Hydrogen in a lens-shaped cavity and an electric field

Hard paraboloids keep an electron to r + z < 6 and r − z < 8, with H = −½∇² − 1/r − 0.05z, in atomic units. Enclose E, the lowest level with L_z = 0, in the 3D continuum.

Bounds are rounded outwards (lower ones down, upper ones up), as are the least and greatest ratios before they are added. Gaps come from the printed numbers.

The cavity runs from z = −4 to 3, so the free atom gives E ≥ −0.5 − 0.15.

With ξ = r + z, η = r − z and ψ = f(ξ)g(η), r(H − ε)ψ/ψ = α(ξ) + β(η) − 1, where
  αf = −ξf″ − f′ + (−0.0125ξ² − ½εξ)f,
  βg = −ηg″ − g′ + (0.0125η² − ½εη)g.
For positive f and g that vanish at the wall, min α + min β ≥ 1 proves E ≥ ε, and max α + max β ≤ 1 proves E ≤ ε, since (H − ε)ψ/ψ then has one sign (Barta). Put ξ = 6t in f and η = 8t in g, with derivatives in t from now on. When a quotient's numerator and denominator are expanded in t^j(1 − t)^(n − j), it is a weighted mean of the ratios of their coefficients.

At ε = −0.6:
  6αf = −t f″ − f′ + (10.8t − 2.7t²)f, and a finite α needs f″(1) = −f′(1),
  f = (1 − t)(8 − 17t + 22t² − 18t³ + 9t⁴ − 2t⁵) = 8 − 25t + 39t² − 40t³ + 27t⁴ − 11t⁵ + 2t⁶,
  α = (25 − 44.6t + 23.8t² + 80.5t³ − 181.8t⁴ + 145.8t⁵ − 45.9t⁶ + 5.4t⁷)/[6(8 − 17t + 22t² − 18t³ + 9t⁴ − 2t⁵)],
  with ratios 25/48 ≈ 0.521, 130.4/234 ≈ 0.557, 281.2/528 ≈ 0.533, 405.5/702 ≈ 0.578, 361.2/582 ≈ 0.621, 177.4/300 ≈ 0.591, 48.7/90 ≈ 0.541, 8.2/12 ≈ 0.683.
  βg = −0.125t g″ − 0.125g′ + (2.4t + 0.8t²)g, and a finite β needs g″(1) = −g′(1),
  g = (1 − t)(25 − 77t + 109t² − 84t³ + 35t⁴ − 6t⁵) = 25 − 102t + 186t² − 193t³ + 119t⁴ − 41t⁵ + 6t⁶,
  β = (12.75 − 20.25t − 27.925t² + 98.875t³ − 87.4t⁴ + 16.8t⁵ + 13.6t⁶ − 4.8t⁷)/(25 − 77t + 109t² − 84t³ + 35t⁴ − 6t⁵),
  with ratios 12.75/25 ≈ 0.510, 69/98 ≈ 0.704, 118.325/172 ≈ 0.688, 101.75/181 ≈ 0.562, 70.1/124 ≈ 0.565, 32.6/55 ≈ 0.593, 8.625/15 ≈ 0.575, 1.65/2 ≈ 0.825.
Since 0.52 + 0.51 > 1, E ≥ −0.6.

At ε = −0.3:
  6αf = −t f″ − f′ + (5.4t − 2.7t²)f,
  f = (1 − t)(4 − 3t + t²) = 4 − 7t + 4t² − t³,
  α = (7 + 12.6t − 27t² + 13.5t³ − 2.7t⁴)/[6(4 − 3t + t²)],
  with ratios 7/24 ≈ 0.292, 40.6/78 ≈ 0.521, 52.8/96 ≈ 0.550, 25.3/54 ≈ 0.469, 3.4/12 ≈ 0.283.
  βg = −0.125t g″ − 0.125g′ + (1.2t + 0.8t²)g,
  g = (1 − t)(13 − 31t + 36t² − 23t³ + 8t⁴ − t⁵) = 13 − 44t + 67t² − 59t³ + 31t⁴ − 9t⁵ + t⁶,
  β = (5.5 − 12.4t + 11.575t² − 5.225t³ + 5.7t⁴ − 8.8t⁵ + 5.2t⁶ − 0.8t⁷)/(13 − 31t + 36t² − 23t³ + 8t⁴ − t⁵),
  with ratios 5.5/13 ≈ 0.423, 26.1/60 ≈ 0.435, 52.675/123 ≈ 0.428, 59.15/147 ≈ 0.402, 45.05/111 ≈ 0.406, 22.2/53 ≈ 0.419, 5.775/15 ≈ 0.385, 0.75/2 ≈ 0.375.
Since 0.55 + 0.44 < 1, E ≤ −0.3.

Polynomials fitted to flatten α and β do better, and are checked exactly. Numerical solutions guide the fits and each ε. The ranges are taken at ε ≈ E, and gaps are relative to the free level's binding 1/2. Degrees 2, 3 and 4 gave no enclosure.
degree | range of α | range of β | lower | upper | relative gap | seconds
6 | 0.0054 | 0.020 | −0.503 | −0.472 | 0.062 | 0.1
8 | 1.0e-4 | 2.5e-4 | −0.48318 | −0.48279 | 7.8e-4 | 0.1
11 | 1.2e-7 | 3.0e-7 | −0.48296991 | −0.48296943 | 9.6e-7 | 0.2
α and β approach the separation constants 0.4840 and 0.5160 (uncertified).

Varying the limit on r + z:
limit on r + z | lower | upper
4.2 | −0.42676 | −0.42675
5.4 | −0.47184 | −0.47183
6 | −0.48297 | −0.48296
8.4 | −0.50027 | −0.50026